Bounding H² instead of H: seven Pauli strings on four qubits

Each site has a spin ½ with Pauli matrices X, Y, Z, and a string is a product of these. Enclose the lowest eigenvalue E₀ of
  (a) H = −2X₁ + 2Z₁Z₃ − 2Y₂X₃ − 3Z₂X₄ − 2Z₂Z₄ + 2Z₁Y₂Y₃ − 2Z₂X₃X₄
  (b) H = −2X₁ − Z₁Z₃ + Y₂X₃ + Z₂X₄ + 2Z₂Z₄ − Z₁Y₂Y₃ + 2Z₂X₃X₄
  (c) H = −X₁ + 2Z₁Z₃ − 3Y₂X₃ − 2Z₂X₄ − 3Z₂Z₄ + Z₁Y₂Y₃ − 3Z₂X₃X₄

Bounds are rounded outwards (lower ones down, upper ones up). Percentages come from the rounded numbers as printed.

(a) A sum Σ aP of mutually anticommuting strings squares to Σ a², so it is at least −√(Σ a²). Splitting the terms into such groups,
  −2Y₂X₃ + 2Z₁Y₂Y₃ − 3Z₂X₄ − 2Z₂Z₄ ≥ −√(4 + 4 + 9 + 4) = −√21
  2Z₁Z₃ − 2Z₂X₃X₄ ≥ −√(4 + 4) = −2√2
  −2X₁ ≥ −2
and E₀ ≥ −2 − 2√2 − √21 ≥ −9.4111.

In H², only commuting pairs leave cross terms:
  2(−2X₁)(−2Y₂X₃) = 8X₁Y₂X₃
  2(−2X₁)(−3Z₂X₄) = 12X₁Z₂X₄
  2(−2X₁)(−2Z₂Z₄) = 8X₁Z₂Z₄
  2(−2X₁)(−2Z₂X₃X₄) = 8X₁Z₂X₃X₄
  2(2Z₁Z₃)(−3Z₂X₄) = −12Z₁Z₂Z₃X₄
  2(2Z₁Z₃)(−2Z₂Z₄) = −8Z₁Z₂Z₃Z₄
  2(−3Z₂X₄)(−2Z₂X₃X₄) = 12X₃
  2(2Z₁Y₂Y₃)(−2Z₂X₃X₄) = −8Z₁X₂Z₃X₄
So H² = 33 + 8X₁Y₂X₃ + 12X₁Z₂X₄ + 8X₁Z₂Z₄ + 8X₁Z₂X₃X₄ − 12Z₁Z₂Z₃X₄ − 8Z₁Z₂Z₃Z₄ + 12X₃ − 8Z₁X₂Z₃X₄.

Grouping again,
  12X₃ − 8Z₁X₂Z₃X₄ − 12Z₁Z₂Z₃X₄ ≤ √(144 + 64 + 144) = 4√22
  8X₁Y₂X₃ + 12X₁Z₂X₄ + 8X₁Z₂Z₄ ≤ √(64 + 144 + 64) = 4√17
  8X₁Z₂X₃X₄ − 8Z₁Z₂Z₃Z₄ ≤ √(64 + 64) = 8√2
Thus H² ≤ 33 + 8√2 + 4√17 + 4√22 and E₀ ≥ −8.9201.

For an upper bound, start from the uniform mixture with X₁ = Z₂X₄ = Z₂X₃X₄ = 1. With c = cos θ and s = sin θ, U = exp(iθG/2) has U†PU = cP + i·sPG if P anticommutes with G. Apply U in turn for
  G = Y₁Z₃, c₁ = 15/17, s₁ = −8/17
  G = Y₄, c₂ = 12/13, s₂ = 5/13
  G = X₂X₃X₄, c₃ = 12/13, s₃ = 5/13
  G = Z₁X₂Y₃X₄, c₄ = 24/25, s₄ = −7/25
Only products of the fixed strings have nonzero means in the starting state, so ⟨X₁⟩ = c₁c₄ = 72/85, ⟨Z₁Z₃⟩ = s₁c₃c₄ = −2304/5525, ⟨Y₂X₃⟩ = c₂s₃ = 60/169, ⟨Z₂X₄⟩ = c₂c₃c₄ = 3456/4225, ⟨Z₂Z₄⟩ = s₂ = 5/13, ⟨Z₁Y₂Y₃⟩ = c₂c₃s₄ = −1008/4225, ⟨Z₂X₃X₄⟩ = c₁c₂c₃ = 2160/2873. This gives ⟨H⟩ = −2·(72/85) + 2·(−2304/5525) − 2·(60/169) − 3·(3456/4225) − 2·(5/13) + 2·(−1008/4225) − 2·(2160/2873) ≤ −8.4422.

Hence −8.9201 ≤ E₀ ≤ −8.4422, a gap of 5.7% of the trial energy's depth below the spectrum's mean (at 0). Numerically (uncertified) E₀ ≈ −8.6211, so the lower bound has 63% of the slack.

(b) Grouping the terms,
  −2X₁ − Z₁Z₃ − Z₁Y₂Y₃ ≥ −√(4 + 1 + 1) = −√6
  Y₂X₃ + 2Z₂X₃X₄ + 2Z₂Z₄ ≥ −√(1 + 4 + 4) = −3
  Z₂X₄ ≥ −1
and E₀ ≥ −4 − √6 ≥ −6.4495.

The cross terms are
  2(−2X₁)(Y₂X₃) = −4X₁Y₂X₃
  2(−2X₁)(Z₂X₄) = −4X₁Z₂X₄
  2(−2X₁)(2Z₂Z₄) = −8X₁Z₂Z₄
  2(−2X₁)(2Z₂X₃X₄) = −8X₁Z₂X₃X₄
  2(−Z₁Z₃)(Z₂X₄) = −2Z₁Z₂Z₃X₄
  2(−Z₁Z₃)(2Z₂Z₄) = −4Z₁Z₂Z₃Z₄
  2(Z₂X₄)(2Z₂X₃X₄) = 4X₃
  2(−Z₁Y₂Y₃)(2Z₂X₃X₄) = −4Z₁X₂Z₃X₄
So H² = 16 − 4X₁Y₂X₃ − 4X₁Z₂X₄ − 8X₁Z₂Z₄ − 8X₁Z₂X₃X₄ − 2Z₁Z₂Z₃X₄ − 4Z₁Z₂Z₃Z₄ + 4X₃ − 4Z₁X₂Z₃X₄.

Grouping again,
  4X₃ − 4Z₁X₂Z₃X₄ − 2Z₁Z₂Z₃X₄ ≤ √(16 + 16 + 4) = 6
  −4X₁Y₂X₃ − 8X₁Z₂X₃X₄ − 8X₁Z₂Z₄ − 4Z₁Z₂Z₃Z₄ ≤ √(16 + 64 + 64 + 16) = 4√10
  −4X₁Z₂X₄ ≤ 4
Thus H² ≤ 26 + 4√10 and E₀ ≥ −6.2169.

For an upper bound, start from the uniform mixture with X₁ = 1, Z₂X₄ = Z₂X₃X₄ = −1. Apply U in turn for
  G = Y₄, c₁ = 4/5, s₁ = 3/5
  G = Y₁Z₃, c₂ = 24/25, s₂ = 7/25
  G = X₂X₄, c₃ = 24/25, s₃ = 7/25
  G = Y₁Y₂Y₃, c₄ = 24/25, s₄ = 7/25
Then ⟨X₁⟩ = c₂c₄ = 576/625, ⟨Z₁Z₃⟩ = s₂ = 7/25, ⟨Y₂X₃⟩ = −c₁c₂s₃c₄ = −16128/78125, ⟨Z₂X₄⟩ = −c₁c₃c₄ = −2304/3125, ⟨Z₂Z₄⟩ = −s₁c₄ = −72/125, ⟨Z₁Y₂Y₃⟩ = c₂s₄ = 168/625, ⟨Z₂X₃X₄⟩ = −c₁c₂c₃ = −2304/3125. This gives ⟨H⟩ = −2·(576/625) − 7/25 − 16128/78125 − 2304/3125 + 2·(−72/125) − 168/625 + 2·(−2304/3125) ≤ −5.9622.

Hence −6.2169 ≤ E₀ ≤ −5.9622, a gap of 4.3% of the trial energy's depth below the spectrum's mean (at 0). Numerically E₀ ≈ −6.0778, so the lower bound has 55% of the slack.

(c) Grouping the terms,
  −3Y₂X₃ + Z₁Y₂Y₃ − 2Z₂X₄ − 3Z₂Z₄ ≥ −√(9 + 1 + 4 + 9) = −√23
  2Z₁Z₃ − 3Z₂X₃X₄ ≥ −√(4 + 9) = −√13
  −X₁ ≥ −1
and E₀ ≥ −1 − √13 − √23 ≥ −9.4014.

The cross terms are
  2(−X₁)(−3Y₂X₃) = 6X₁Y₂X₃
  2(−X₁)(−2Z₂X₄) = 4X₁Z₂X₄
  2(−X₁)(−3Z₂Z₄) = 6X₁Z₂Z₄
  2(−X₁)(−3Z₂X₃X₄) = 6X₁Z₂X₃X₄
  2(2Z₁Z₃)(−2Z₂X₄) = −8Z₁Z₂Z₃X₄
  2(2Z₁Z₃)(−3Z₂Z₄) = −12Z₁Z₂Z₃Z₄
  2(−2Z₂X₄)(−3Z₂X₃X₄) = 12X₃
  2(Z₁Y₂Y₃)(−3Z₂X₃X₄) = −6Z₁X₂Z₃X₄
So H² = 37 + 6X₁Y₂X₃ + 4X₁Z₂X₄ + 6X₁Z₂Z₄ + 6X₁Z₂X₃X₄ − 8Z₁Z₂Z₃X₄ − 12Z₁Z₂Z₃Z₄ + 12X₃ − 6Z₁X₂Z₃X₄.

Grouping again,
  12X₃ − 8Z₁Z₂Z₃X₄ − 12Z₁Z₂Z₃Z₄ ≤ √(144 + 64 + 144) = 4√22
  6X₁Y₂X₃ + 6X₁Z₂X₃X₄ − 6Z₁X₂Z₃X₄ + 6X₁Z₂Z₄ ≤ √(36 + 36 + 36 + 36) = 12
  4X₁Z₂X₄ ≤ 4
Thus H² ≤ 53 + 4√22 and E₀ ≥ −8.4713.

For an upper bound, start from the uniform mixture with X₁ = Z₂X₄ = Z₂X₃X₄ = 1. Apply U in turn for
  G = Y₄, c₁ = 15/17, s₁ = 8/17
  G = X₂X₄, c₂ = 15/17, s₂ = 8/17
  G = Y₁Z₃, c₃ = 12/13, s₃ = −5/13
  G = Z₁X₂Y₃X₄, c₄ = 24/25, s₄ = −7/25
Then ⟨X₁⟩ = c₃c₄ = 288/325, ⟨Z₁Z₃⟩ = s₃c₄ = −24/65, ⟨Y₂X₃⟩ = c₁s₂c₃ = 1440/3757, ⟨Z₂X₄⟩ = c₁c₂c₄ = 216/289, ⟨Z₂Z₄⟩ = s₁ = 8/17, ⟨Z₁Y₂Y₃⟩ = c₁c₂s₄ = −63/289, ⟨Z₂X₃X₄⟩ = c₁c₂c₃ = 2700/3757. This gives ⟨H⟩ = −288/325 + 2·(−24/65) − 3·(1440/3757) − 2·(216/289) − 3·(8/17) − 63/289 − 3·(2700/3757) ≤ −8.0550.

Hence −8.4713 ≤ E₀ ≤ −8.0550, a gap of 5.2% of the trial energy's depth below the spectrum's mean (at 0). Numerically E₀ ≈ −8.3366, so the upper bound has 68% of the slack.